Handy–Bessis bounds for a linear rotor in the potential 3 cos θ − 20 cos²θ, with M = 2

A linear rigid rotor at an angle θ to a field has H = J² + V, with V = 3 cos θ − 20 cos²θ, in units of its rotational constant. Its angular momentum about the field is M = 2, and J is not truncated. Bound the lowest level of this sector, E₀.

Bounds, including derived ones, are rounded outwards (lower ones down, upper ones up). Widths and widening factors come from the printed numbers, and keep two significant digits.

Let z = cos θ, with a prime for d/dz. The lowest state has no node, so μₜ = ∫zᵗ Gψ dz, with G = (1 − z²), are the moments of a positive measure. For a test function Gh, (H − E)Gh = GR with
  R = (z² − 1)h″ + 6zh′ + (−20z² + 3z + 6 − E)h.
At E = E₀, ∫GRψ dz = 0. Taking h = zᵗ gives
  −20μₜ₊₂ + 3μₜ₊₁ + [(t + 2)(t + 3) − E]μₜ − t(t − 1)μₜ₋₂ = 0
With μ₀ = 1, in terms of E and μ₁,
  μ₂ = 0.3 − 0.05E + 0.15μ₁
  μ₃ = (18 − 3E + 249μ₁ − 20Eμ₁)/400
  μ₄ = (1654 − 529E + 20E² + 1947μ₁ − 120Eμ₁)/8000
  μ₅ = (15762 − 3747E + 120E² + 107241μ₁ − 17340Eμ₁ + 400E²μ₁)/160000
  μ₆ = (860646 − 392681E + 27740E² − 400E³ + 1669203μ₁ − 191760Eμ₁ + 3600E²μ₁)/3200000

Their Hankel matrix must be positive, also when weighted by 1 − z². For instance,
  μ₂ − μ₁² = 0.3 − 0.05E + 0.15μ₁ − μ₁² ≥ 0
  μ₂μ₄ − μ₃² = (480 − 236E + 32E² − E³ + 384μ₁ − 102Eμ₁ + 3E²μ₁ − 2808μ₁² + 480Eμ₁² − 20E²μ₁²)/8000 ≥ 0
Where that fails, some h has R > 0, which the integral above forbids at E₀. At E = −1,
  h = z⁴ + 0.5z² + 0.3
  h′ = 4z³ + z
  h″ = 12z² + 1
  R = −20z⁶ + 3z⁵ + 33z⁴ + 1.5z³ − 7.5z² + 0.9z + 1.1
R is positive for −1 < z < 1, with minimum 0.16 at z ≈ −0.429. As h > 0 too, the local energy E + R/h exceeds E, and E₀ > −1 (Barta).
At E = 1.146,
  h = z⁸ − z⁷ + 2z⁶ − 3.3z⁵ + 6.2z⁴ − 6.1z³ + 8.18z² − 4.305z + 3.373
  h′ = 8z⁷ − 7z⁶ + 12z⁵ − 16.5z⁴ + 24.8z³ − 18.3z² + 16.36z − 4.305
  h″ = 56z⁶ − 42z⁵ + 60z⁴ − 66z³ + 74.4z² − 36.6z + 16.36
  R = −20z¹⁰ + 23z⁹ + 65.854z⁸ − 16.854z⁷ − 48.192z⁶ + 1.5818z⁵ + 11.3948z⁴ + 0.6306z³ − 0.54928z² − 0.00747z + 0.012542
R is positive for −1 < z < 1, with minimum 0.0020 at z ≈ −0.210. Also h > 0, so E₀ > 1.146.
At E = 4,
  h = −z² + 0.4z − 0.7
  h′ = −2z + 0.4
  h″ = −2
  R = 20z⁴ − 11z³ − 0.8z² + 1.1z + 0.6
R is positive for −1 < z < 1, with minimum 0.46 at z ≈ −0.172. Here h < 0, so the local energy E + R/h is below E, and E₀ < 4.
At E = 1.27,
  h = −z⁶ + 2z⁵ − 3z⁴ + 3z³ − 4z² + 2.2z − 1.68
  h′ = −6z⁵ + 10z⁴ − 12z³ + 9z² − 8z + 2.2
  h″ = −30z⁴ + 40z³ − 36z² + 18z − 8
  R = 20z⁸ − 43z⁷ − 4.73z⁶ + 40.46z⁵ − 3.19z⁴ − 9.81z³ + 1.28z² + 0.566z + 0.0536
R is positive for −1 < z < 1, with minimum 0.019 at z ≈ −0.107. Here h < 0, so the local energy E + R/h is below E, and E₀ < 1.27.
The table has the best bounds found as more moments are used, each with an exactly checked h. Diagonalization guides the search for E. The interval's width is relative to the first excitation energy in this sector, E₁ − E₀ ≈ 3.84.

moments up to | matrix size | E₀ | width | seconds
z² | 2 | [−17.2, 6.2] | 6.1 | 0.03
z⁴ | 3 | [−5.2, 3.2] | 2.2 | 0.03
z⁶ | 4 | [−0.2, 1.9] | 0.55 | 0.03
z⁸ | 5 | [1.03, 1.24] | 0.055 | 0.03
z¹⁰ | 6 | [1.148, 1.1604] | 0.0032 | 0.03
z¹² | 7 | [1.15523, 1.15568] | 1.2×10⁻⁴ | 0.04
z¹⁴ | 8 | [1.155470, 1.155483] | 3.4×10⁻⁶ | 0.05
z¹⁶ | 9 | [1.15547678, 1.15547705] | 7.0×10⁻⁸ | 0.07

With moments up to z⁸: leaving out the matrix weighted by 1 − z² widens the interval to [−258.1, 1.26], by a factor of 1200.

Perturbation theory about the free rotor multiplies its lowest state by 1 + h₁ + h₂ + …, with
  h₁ = (−7z + 20z²)/14
  h₂ = (−4410z + 6123z² − 7350z³ + 9800z⁴)/12348
Its partial sums, of the terms as rounded, compare with the best bounds on E₀ as follows.

order | energy term | sum | (sum − nearer bound)/(E₁ − E₀)
0 and 1 | 22/7 ≈ 3.1429 | 3.1429 | 0.52
2 | −2041/2058 ≈ −0.9917 | 2.1512 | 0.26
3 | ≈ −0.5412 | 1.6100 | 0.12
4 | ≈ −0.3189 | 1.2911 | 0.035
5 | ≈ −0.1761 | 1.1150 | −0.011
6 | ≈ −0.0754 | 1.0396 | −0.030

Let E* be the lowest level for M = 3. With test functions (1 − z²)^(3/2) h,
  R = (z² − 1)h″ + 8zh′ + (−20z² + 3z + 12 − E)h
  −20μₜ₊₂ + 3μₜ₊₁ + [(t + 3)(t + 4) − E]μₜ − t(t − 1)μₜ₋₂ = 0
  μ₂ = 0.6 − 0.05E + 0.15μ₁
  μ₃ = (36 − 3E + 409μ₁ − 20Eμ₁)/400
  μ₄ = (6508 − 849E + 20E² + 3027μ₁ − 120Eμ₁)/8000
At E = 8.86,
  h = z⁶ − z⁵ + 2z⁴ − 1.7z³ + 3.6z² − 1.57z + 2.31
  h′ = 6z⁵ − 5z⁴ + 8z³ − 5.1z² + 7.2z − 1.57
  h″ = 30z⁴ − 20z³ + 24z² − 10.2z + 7.2
  R = −20z⁸ + 23z⁷ + 38.14z⁶ − 23.14z⁵ − 12.82z⁴ + 5.862z³ + 1.194z² − 0.3598z + 0.0534
R is positive for −1 < z < 1, with minimum 0.020 at z ≈ −0.435. Also h > 0, so E* > 8.86.
At E = 9.2,
  h = −z⁴ + z³ − 2z² + 0.9z − 1.4
  h′ = −4z³ + 3z² − 4z + 0.9
  h″ = −12z² + 6z − 4
  R = 20z⁶ − 23z⁵ − 3.8z⁴ + 8.8z³ + 1.1z² − 0.48z + 0.08
R is positive for −1 < z < 1, with minimum 0.051 at z ≈ 0.103. Here h < 0, so the local energy E + R/h is below E, and E* < 9.2.
Moments up to z¹⁶ put E* in [8.92109333, 8.92109337], and E* − E₀ in [7.76561628, 7.76561659].